Both sides of a second-order energy for a sech-type well in three-dimensional hyperbolic space

(a) A particle in three-dimensional hyperbolic space of curvature −1 has H = −∇² + V with V = −20 sech²r (ħ²/2m = 1), where r is the distance from a fixed point. E₀ is its lowest energy. The ground state has no node, so work among radial states. Here ∇²ψ = ψ″ + 2ψ′ coth r, with weight sinh²r. Put y = sech²r ∈ (0, 1], so that y′ = −2y tanh r, tanh²r = 1 − y and V = −20y. Adding εO to V, with O = y − y² and small ε > 0, changes E₀ by ε⟨O⟩ − ε²χ to second order. Enclose χ.
(b) As in (a), with V = −42 sech²r (which becomes −42y).

Bounds are rounded outwards (lower ones down, upper ones up). Percentages come from the rounded numbers as printed.

(a) This is the Pöschl–Teller problem, with the state φ = sech⁴r and a gap Δ = 8 above it in its sector. Averaging over the normalized φ², ⟨yⁿ⁺¹⟩/⟨yⁿ⟩ = 2(n + 3)/(2n + 9), so ⟨y⟩ = 2/3, ⟨y²⟩ = 16/33, ⟨y³⟩ = 160/429 and ⟨y⁴⟩ = 128/429. Then Q = O − ⟨O⟩ = −2/11 + y − y² has the variance ⟨4/121 − 4y/11 + 15y²/11 − 2y³ + y⁴⟩ = 4/121 − 8/33 + 80/121 − 320/429 + 128/429 = 20/4719, and χ = (Qφ, (H − E₀)⁻¹Qφ) ≤ ⟨Q²⟩/Δ = 5/9438 < 0.000530.

For any g let J = 2⟨gQ⟩ − ⟨g′²⟩, with g′ = dg/dr, and Rφ = Qφ − (H − E₀)gφ. Then ⟨R⟩ = 0 and χ − J = (Rφ, (H − E₀)⁻¹Rφ), so J ≤ χ ≤ J + ⟨R²⟩/Δ.

Take g = −y/40, so that R = −2/11 + 3y/5 − 9y²/20. With the same moments,
  ⟨gQ⟩ = ⟨y/220 − y²/40 + y³/40⟩ = 1/330 − 2/165 + 4/429 = 1/4290
  ⟨g′²⟩ = ⟨y²/400 − y³/400⟩ = 1/825 − 2/2145 = 1/3575
  ⟨R²⟩ = ⟨4/121 − 12y/55 + 144y²/275 − 27y³/50 + 81y⁴/400⟩ = 4/121 − 8/55 + 768/3025 − 144/715 + 216/3575 = 4/7865
so χ ≥ 1/2145 − 1/3575 = 2/10725 > 0.000186 and χ ≤ 2/10725 + 1/15730 = 59/235950 < 0.000251.

So 0.000186 ≤ χ ≤ 0.000251, a gap of 28% of χ itself. Numerically (uncertified) χ ≈ 0.0002290. On the same scale the lower bound misses it by 19%, and the upper bounds 0.000530 and 0.000251 by 131% and 9.6%.

(b) This is the Pöschl–Teller problem, with the state φ = sech⁶r and a gap Δ = 16 above it in its sector. Averaging over the normalized φ², ⟨yⁿ⁺¹⟩/⟨yⁿ⟩ = 2(n + 5)/(2n + 13), so ⟨y⟩ = 10/13, ⟨y²⟩ = 8/13, ⟨y³⟩ = 112/221 and ⟨y⁴⟩ = 1792/4199. Then Q = O − ⟨O⟩ = −2/13 + y − y² has the variance ⟨4/169 − 4y/13 + 17y²/13 − 2y³ + y⁴⟩ = 4/169 − 40/169 + 136/169 − 224/221 + 1792/4199 = 268/54587, and χ = (Qφ, (H − E₀)⁻¹Qφ) ≤ ⟨Q²⟩/Δ = 67/218348 < 0.0003069.

Take g = −y/48, so that R = −2/13 + y/2 − 3y²/8. With the same moments,
  ⟨gQ⟩ = ⟨y/312 − y²/48 + y³/48⟩ = 5/2028 − 1/78 + 7/663 = 7/34476
  ⟨g′²⟩ = ⟨y²/576 − y³/576⟩ = 1/936 − 7/7956 = 1/5304
  ⟨R²⟩ = ⟨4/169 − 2y/13 + 19y²/52 − 3y³/8 + 9y⁴/64⟩ = 4/169 − 20/169 + 38/169 − 42/221 + 252/4199 = 8/54587
so χ ≥ 7/17238 − 1/5304 = 5/22984 > 0.0002175 and χ ≤ 5/22984 + 1/109174 = 99/436696 < 0.0002268.

So 0.0002175 ≤ χ ≤ 0.0002268, a gap of 4.2% of χ itself. Numerically (uncertified) χ ≈ 0.00022169. On the same scale the lower bound misses it by 1.9%, and the upper bounds 0.0003069 and 0.0002268 by 38% and 2.3%.